A waveguide of width 4 with four bulges

x | 0 | 2 | 5 | 6 | 9 | 10 | 12 | 18 | 19 | 22 | 24 | 30
ceiling | 4 | 6 | 3 | 6 | 4 | 7 | 5 | 3 | 4 | 5 | 6 | 4
floor | 0 | 0 | 0 | 0 | 0 | 0 | 0 | 0 | 0 | 0 | 0 | 0

Two hard walls run straight between these heights, and level beyond them. Bound the eigenvalues λₙ of −∇² below the continuum.

Bounds are rounded outwards (lower ones down, upper ones up), and all levels with the potential V are rounded down. Gaps and percentages come from the printed numbers, and those over 300% keep two significant digits.

The continuum's edge is π²/16 = 0.6168503. A cross-section of width w costs at least V = π²/w², so the lowest level of −f″ + Vf is a lower bound. Trial states f(x) times the local transverse ground state instead see W = V + (π²(a² + ab + b²)/3 + (a − b)²/4)/w², where a and b are the floor's and ceiling's slopes. So every level of −f″ + Wf is an upper bound (Born–Huang).

x | w | a, b | Ww²
0 to 2 | 4 to 6 | 0, 1 | 4π²/3 + 1/4 = 13.41
2 to 5 | 6 to 3 | 0, −1 | 4π²/3 + 1/4 = 13.41
5 to 6 | 3 to 6 | 0, 3 | 4π² + 9/4 = 41.73
6 to 9 | 6 to 4 | 0, −2/3 | 31π²/27 + 1/9 = 11.44
9 to 10 | 4 to 7 | 0, 3 | 4π² + 9/4 = 41.73
10 to 12 | 7 to 5 | 0, −1 | 4π²/3 + 1/4 = 13.41
12 to 18 | 5 to 3 | 0, −1/3 | 28π²/27 + 1/36 = 10.26
18 to 19 | 3 to 4 | 0, 1 | 4π²/3 + 1/4 = 13.41
19 to 22 | 4 to 5 | 0, 1/3 | 28π²/27 + 1/36 = 10.26
22 to 24 | 5 to 6 | 0, 1/2 | 13π²/12 + 1/16 = 10.75
24 to 30 | 6 to 4 | 0, −1/3 | 28π²/27 + 1/36 = 10.26

At the energy edge − κ², the solution that decays on the left starts with f′/f = κ. By Sturm, a level lies lower exactly if f has a node or ends with f′/f < −κ. In unit steps, integrate with each step's least V at κ = 0.52, and with its largest W at κ = 0.39. The integration carries unrounded values.

to x | w there | least V | f′/f | largest W | f′/f
1 | 5 | 0.395 | 0.375 | 0.838 | 0.536
2 | 6 | 0.274 | 0.218 | 0.536 | 0.398
3 | 5 | 0.274 | 0.117 | 0.536 | 0.337
4 | 4 | 0.395 | 0.148 | 0.838 | 0.515
5 | 3 | 0.617 | 0.349 | 1.490 | 0.929
6 | 6 | 0.274 | 0.202 | 4.636 | 2.017
7 | 16/3 | 0.274 | 0.106 | 0.402 | 0.638
8 | 14/3 | 0.347 | 0.097 | 0.525 | 0.429
9 | 4 | 0.453 | 0.183 | 0.715 | 0.473
10 | 7 | 0.201 | 0.025 | 2.608 | 1.386
11 | 6 | 0.201 | −0.124 | 0.372 | 0.531
12 | 5 | 0.274 | −0.227 | 0.536 | 0.396
13 | 14/3 | 0.395 | −0.231 | 0.471 | 0.288
14 | 13/3 | 0.453 | −0.164 | 0.547 | 0.287
15 | 4 | 0.526 | 0.006 | 0.641 | 0.357
16 | 11/3 | 0.617 | 0.253 | 0.763 | 0.475
17 | 10/3 | 0.734 | 0.488 | 0.924 | 0.619
18 | 3 | 0.888 | 0.671 | 1.140 | 0.778
19 | 4 | 0.617 | 0.569 | 1.490 | 0.978
20 | 13/3 | 0.526 | 0.480 | 0.641 | 0.595
21 | 14/3 | 0.453 | 0.398 | 0.547 | 0.427
22 | 5 | 0.395 | 0.320 | 0.471 | 0.304
23 | 11/2 | 0.326 | 0.227 | 0.430 | 0.206
24 | 6 | 0.274 | 0.124 | 0.356 | 0.076
25 | 17/3 | 0.274 | 0.044 | 0.320 | −0.071
26 | 16/3 | 0.307 | 0.004 | 0.361 | −0.193
27 | 5 | 0.347 | 0.005 | 0.411 | −0.308
28 | 14/3 | 0.395 | 0.052 | 0.471 | −0.436
29 | 13/3 | 0.453 | 0.148 | 0.547 | −0.619
30 | 4 | 0.526 | 0.278 | 0.641 | −1.090

The first ends above −0.52 with no node, so no level is below 0.3464. The second ends below −0.39, so λ₁ ≤ 0.4648. These and finer steps give these levels, where with V only the first is a bound:

step | levels with V | with W
1 | 0.3553, 0.3874, 0.4572, 0.5761, 0.5957 | 0.4606
1/4 | 0.4045, 0.4091, 0.5095, 0.5991 | 0.4373
1/32 | 0.4101, 0.4270, 0.5269, 0.6049 | 0.4312, 0.6065

Cutting off a lead 1.5 widths down with a Robin wall of coefficient κ leaves a tail that costs at least its threshold minus κ². So λₙ is at least the smaller of that and the cut region's n-th level, which finite elements bound by Lehmann–Goerisch. The same functions, with tails that decay at the rate κ, give upper bounds. Binding is the edge minus the upper bound.

n | κ | lower | upper | binding/edge | gap/binding
1 | 0.4385 | 0.424443 | 0.424445 | 31.2% | 0.0010%
2 | 0.3346 | 0.50467 | 0.50483 | 18.2% | 0.14%
3 | 0.1619 | 0.590568 | 0.590601 | 4.26% | 0.13%
4 | 0.03753 | 0.6154347 | 0.6154400 | 0.23% | 0.38%

Neumann cuts at x = 0 and 30 leave level 5 at or above 0.7228, so exactly four levels lie below the edge. Of the binding energies of the first four, in steps of 1/32, V gives 107%, 169%, 340% and 850%, and W gives 96%, 9%, nothing and nothing.